The magnetic field that flips a spin in Fe²⁴⁺

In atomic units and in the continuum, two electrons with g-factor 2 have H = Σ ((pᵢ + B × rᵢ/2)²/2 − 26/rᵢ + B·sᵢ) + 1/r₁₂. Bound B*, the infimum of the field strengths at which the lowest triplet is below the lowest singlet.

Final and intermediate bounds are rounded outwards (lower ones down, upper ones up), with their coefficients rounded in the safe direction. Gaps come from the printed bounds.

1. Triplets from below. Drop the repulsion, so that a triplet fills two different orbitals. With m the angular momentum along B and ρ the distance from that axis, the field adds mB/2 + B²ρ²/8, so levels with m = 0 can only rise. For m ≠ 0, (m² − 1)/ρ² + B²ρ²/4 ≥ B√(m² − 1) ≥ B(|m| − 1) gives (m/ρ + Bρ/2)² ≥ 1/ρ² − B, so those lie at most B/2 below the field-free 2p level. The two lowest orbitals are at least −338 and −169/2 − B/2, and with their spins a triplet has at least −845/2 − 3B/2.

2. A singlet. Two electrons in e^(−25.7r) repel by 5·25.7/8 and have ⟨ρ²⟩ = 2/25.7², so their energy is 25.7² − (52 − 5/8)·25.7 + B²/(2·25.7²) ≤ −659.8 + 0.000758B². Since −659.8 + 0.000758·147² ≤ −845/2 − (3/2)·147, no triplet is lower up to B = 147.

3. Singlets from below. By the diamagnetic inequality, no singlet lies below the field-free ground state. There the repulsion is at least 1/⟨r₁₂⟩ = 416/35 times the projector on the bare 1s² (Bazley), and the next bare level is 507/2 higher. That gives −676 + min(416/35, 507/2) ≥ −664.2.

4. A triplet at B = 330. e^(−28r) has 28²/2 − 26·28 + 330²/(4·28²) ≤ −301.27, and (x − iy)e^(−24r), with ⟨ρ²⟩ = 6/24², has 24²/2 − 26·24/2 − 330/2 + 3·330²/(4·24²) ≤ −47.20. They are orthogonal and exchange only lowers their determinant, so by Newton's theorem they repel by at most the second's ⟨1/r⟩ = 24/2. With both spins down the total is at most −301.27 − 47.20 + 12 − 330 = −666.47 < −664.2, below every singlet.

Result: 147 ≤ B* ≤ 330. The gap is 55.5% of the upper bound, 330.

Second case. Two electrons with g-factor 3 have H = Σ ((pᵢ + B × rᵢ/2)²/2 − 26/rᵢ + (3/2)B·sᵢ) + 1/r₁₂.

1. Triplets from below. The two lowest orbitals are at least −338 and −169/2 − B/2, and with their spins a triplet has at least −845/2 − 2B.

2. A singlet. Two electrons in e^(−25.7r) repel by 5·25.7/8 and have ⟨ρ²⟩ = 2/25.7², so their energy is 25.7² − (52 − 5/8)·25.7 + B²/(2·25.7²) ≤ −659.8 + 0.000758B². Since −659.8 + 0.000758·113² ≤ −845/2 − 2·113, no triplet is lower up to B = 113.

3. Singlets from below. As in the last case.

4. A triplet at B = 180. e^(−27r) has 27²/2 − 26·27 + 180²/(4·27²) ≤ −326.38, and (x − iy)e^(−20r), with ⟨ρ²⟩ = 6/20², has 20²/2 − 26·20/2 − 180/2 + 3·180²/(4·20²) ≤ −89.25. They are orthogonal and exchange only lowers their determinant, so by Newton's theorem they repel by at most the second's ⟨1/r⟩ = 20/2. With both spins down the total is at most −326.38 − 89.25 + 10 − 270 = −675.63 < −664.2, below every singlet.

Result: 113 ≤ B* ≤ 180. The gap is 37.2% of the upper bound, 180.